Li₂⁵⁺ along a magnetic field of 2.4e10 T

Nuclei of charges 3 and 3 are fixed on the z axis at −0.015 and 0.015, at distances r₁ and r₂ from the electron. In atomic units the nonrelativistic electron has H = ½(p + A)² − 50000 − 3/r₁ − 3/r₂, with A = 50000(−y, x, 0), so B = 100000, and the lowest Landau level is at 0. In the 3D continuum, enclose E, the lowest level with L_z = 0.

Bounds, including those on constants and percentages, are rounded outwards (lower ones down, upper ones up), as are the least and greatest depths. Gaps and percentages come from the printed numbers.

A share 0.027 of p²/2 holds the united charge's level n = 1 at −18/0.027, and lowers the Landau level by 50000(1 − √0.973) ≈ 680, so E ≥ −1347.

The Landau level n costs 100000n. Let Vₙ(z) be the attraction's element between levels 0 and n. A unit charge at the origin has V₀ = √50000·g, with ζ = √50000·|z| and g = √π exp(ζ²) erfc ζ. That peaks at √(50000π) ≤ 397, where (Vₙ/V₀)² = 1/4, 9/64 and 25/256 for n = 1, 2, 3, and falls as 1/|z| − 0.00001/|z|³. On n ≥ 1, a computed matrix norm gives 1/r ≤ 1.61n√B, so the attraction uses at most 6·1.61/√100000 ≤ 0.031 of those levels' cost. Completing the square on them puts E between the lowest levels of the 1D wells V₀ (of all the nuclei) and
  W = V₀ + Y/0.969,  Y = Σ Vₙχₙ over all n ≥ 1.
Freezing z gives χₙ = Vₙ/(100000n), and Schur's test allows the smoothed χₙ = (100000n + ½p_z²)⁻¹Vₙ. The table's Y is summed from unrounded Vₙ.
z | axial attraction | V₀ | V₁ | V₂ | frozen Y | smoothed Y
0 | 400 | 384 | 14.2 | 1.4 | 0.0020 | 0.0027
0.015 | ∞ | 1290 | 596 | 450 | 6.2 | 3.2
0.016 | 3100 | 1040 | 368 | 230 | 1.8 | 1.4
0.017 | 1590 | 858 | 237 | 130 | 0.68 | 0.69
0.019 | 838 | 632 | 109 | 43 | 0.13 | 0.18
0.023 | 454 | 411 | 32.2 | 7.0 | 0.011 | 0.017
0.035 | 210 | 206 | 3.51 | 0.21 | 1.2e-4 | 1.5e-4
0.095 | 64.8 | 64.7 | 0.0805 | 3.2e-4 | 6.5e-8 | 6.5e-8

A well of given area binds most as a delta function. With V₀ ≤ min(397, 1/distance) per unit charge, V₀'s part above 300 has area at most 12 ln(2382/300), and the frozen term adds 0.046, making 24.91 at most. So E ≥ −300 − 24.91²/2 ≥ −611.

The nodes of u″ = −q²u, q² = 2(depth + ε), count the levels below ε. Take ε = −396 with the frozen W's greatest depth in each step, and ε = −233 with V₀'s least. Start from u′(0) = 0, by symmetry, and carry q and u′/u unrounded.
z | greatest | q | final u′/u | least | q | final u′/u
0 to 0.007 | 467 | 11.9 | −0.996 | 384 | 17.4 | −2.12
0.007 to 0.011 | 659 | 22.9 | −3.12 | 466 | 21.6 | −4.03
0.011 to 0.013 | 873 | 30.9 | −5.06 | 657 | 29.1 | −5.77
0.013 to 0.015 | 1295 | 42.4 | −8.75 | 870 | 35.7 | −8.42
0.015 to 0.016 | 1295 | 42.4 | −10.6 | 1035 | 40.0 | −10.1
0.016 to 0.018 | 1039 | 35.9 | −13.5 | 729 | 31.5 | −12.3
0.018 to 0.021 | 731 | 25.9 | −16.2 | 497 | 23.0 | −14.5
0.021 to 0.026 | 499 | 14.4 | −18.7 | 326 | 13.6 | −16.6
0.026 to 0.034 | 328 | 11.7i | −20.7 | 214 | 6.16i | −18.8
0.034 to 0.05 | 216 | 19.0i | −22.4 | 130 | 14.4i | −22.1
Beyond 0.05 the depths 132 and 0 add a node if u′/u < −23.0 and −21.6. With 0 and 1 nodes in z > 0, −396 ≤ E ≤ −233.

With fine steps, and χ₁ to χ_N smoothed and used in the trial f(z)(|0⟩ + Σχₙ|n⟩):
N | lower | upper | gap/binding | seconds
0 | −308.51 | −308.22 | 0.094% | 0.5
1 | −308.47 | −308.35 | 0.039% | 0.6
3 | −308.449 | −308.393 | 0.018% | 0.5
10 | −308.444 | −308.407 | 0.012% | 0.6
40 | −308.443 | −308.409 | 0.011% | 0.6
Relative gaps use the electron's binding energy at the best upper bound, 308.409, or about 8390 eV. The adiabatic approximation, which keeps V₀ alone, has its level between −308.244 and −308.221. So the fine steps account for a gap of at most 0.0075%, and that approximation misses between 0.053% and 0.072% of the binding. The binding energy is overstated 4.4 times by the shared kinetic energy and 1.98 times by the delta-well inequality.

The adiabatic state has ⟨V₀⟩ ≈ 416 and √⟨z²⟩ ≈ 0.0368 (uncertified), and rms distance from the axis √(2/100000) ≈ 0.00447.

At spacing R the nuclei repel with 9/R:
R | E from | to | total from | to
0.0075 | −358.89 | −358.84 | 841.11 | 841.16
0.015 | −343.46 | −343.41 | 256.54 | 256.59
0.0225 | −325.81 | −325.76 | 74.19 | 74.24
0.03 | −308.45 | −308.40 | −8.45 | −8.40
0.045 | −277.63 | −277.59 | −77.63 | −77.59
0.06 | −252.63 | −252.59 | −102.63 | −102.59
0.12 | −192.48 | −192.45 | −117.48 | −117.45
These points don't bracket a minimum. A lone Li²⁺ with L_z = 0 has its lowest level between −130.61 and −130.59, below every total here.